A Delsarte–Yudin test of a Reed–Solomon code of length 8 and dimension 2 over GF(8) as a ground state of 1/r⁴ on S⁵⁵

N = 64 classical particles lie on the unit sphere in ℝ⁵⁶, and r is the chord between two. The energy E sums 1/r⁴ over all 2016 pairs, and E₀ is its minimum. The candidate is the values of all polynomials of degree below 2 over GF(8) at 8 fixed points, with each symbol replaced by a vertex of a regular simplex in ℝ⁷ centred at 0 and the whole vector normalized.

Bounds are rounded outwards (lower ones down, upper ones up). Unlike other decimals, differences from a bound (also as percentages) use its printed value.

Words that differ in w places have the inner product 1 − (1/7)w. Any 2 symbols determine a word, so inclusion–exclusion counts its partners as 56 at w = 7, 7 at w = 8.

With t = x·y = 1 − r²/2, a pair has f(t) = 1/(2 − 2t)². The zonal polynomials of S⁵⁵ are P₁ = t, P₂ = (56t² − 1)/55, P₃ = (58t³ − 3t)/55, … Decimals are calculated from unrounded values, and then rounded.
t | partners n | f | P₂ | P₃
−1/7 | 7 | 49/256 | 1/385 | 89/18865
0 | 56 | 1/4 | −1/55 | 0
So E/N = ½ Σ n f = 3927/512. The candidate's structure factors S_k = 1 + Σ n P_k are S₁ = 0, S₂ = 0, S₃ = 2784/2695, so it's a 2-design. Any configuration's S_k are sums of squares, and for h = Σ c_k P_k,
2E/N = 64c₀ − h(1) + Σ n (f − h) + Σ_(k≥1) c_k S_k.
A bound needs h ≤ f and c₁, c₂, … ≥ 0.

Interpolating f at its own −1/7, −1/7, 0, 0 gives Newton coefficients 49/256, 343/1024, 539/1024, 735/1024, and h = 2155/8192 + (31901/59392) P₁ + (5885/8192) P₂ + (40425/59392) P₃. It proves E₀/N ≥ 7.3183, and misses the candidate by (c₃S₃)/2 ≈ 0.352.

In an ideal 2-design, the 63 partners would have Σt = −1, Σt² = 1/7. Radau quadrature puts them at −1 and the root of 217t + 3, that is at −1, −0.0138, with weights 0.13, 62.87. Let h touch f nearby. The divided differences of f at −1, −1/50, −1/50 are
order 0: 1/16, 625/2601, 625/2601
order 1: 3775/20808, 62500/132651
order 2: 156875/530604
Newton's products expand as
t + 1 = 1 + P₁
(t + 1)(t + 1/50) = 53/1400 + (51/50) P₁ + (55/56) P₂
So h = 0.255113 + (1675/3468) P₁ + 0.290374 P₂. The slack f − h = (625/530604)(t + 1)(t + 1/50)²(353 − 251t)/(1 − t)² is nonnegative on [−1, 1). Hence E₀/N ≥ (64c₀ − h(1))/2 ≈ (64 × 0.255113 − 14267/13872)/2, and
7.6493 ≤ E₀/N ≤ 7.6700.

These bounds differ by 0.0207, which is 3.1% of the 0.668 saved over random positions. Of the slack, 77.3% comes from t = −1/7 and 22.7% from t = 0. The candidate is not a ground state: numerical descent reaches a verified E/N ≤ 7.6678, which is below the candidate's E/N by 0.00212, or 10% of the gap. So 7.6493 ≤ E₀/N ≤ 7.6678.

Lower degrees give 7.630 (degree 1, contacts at −0.016).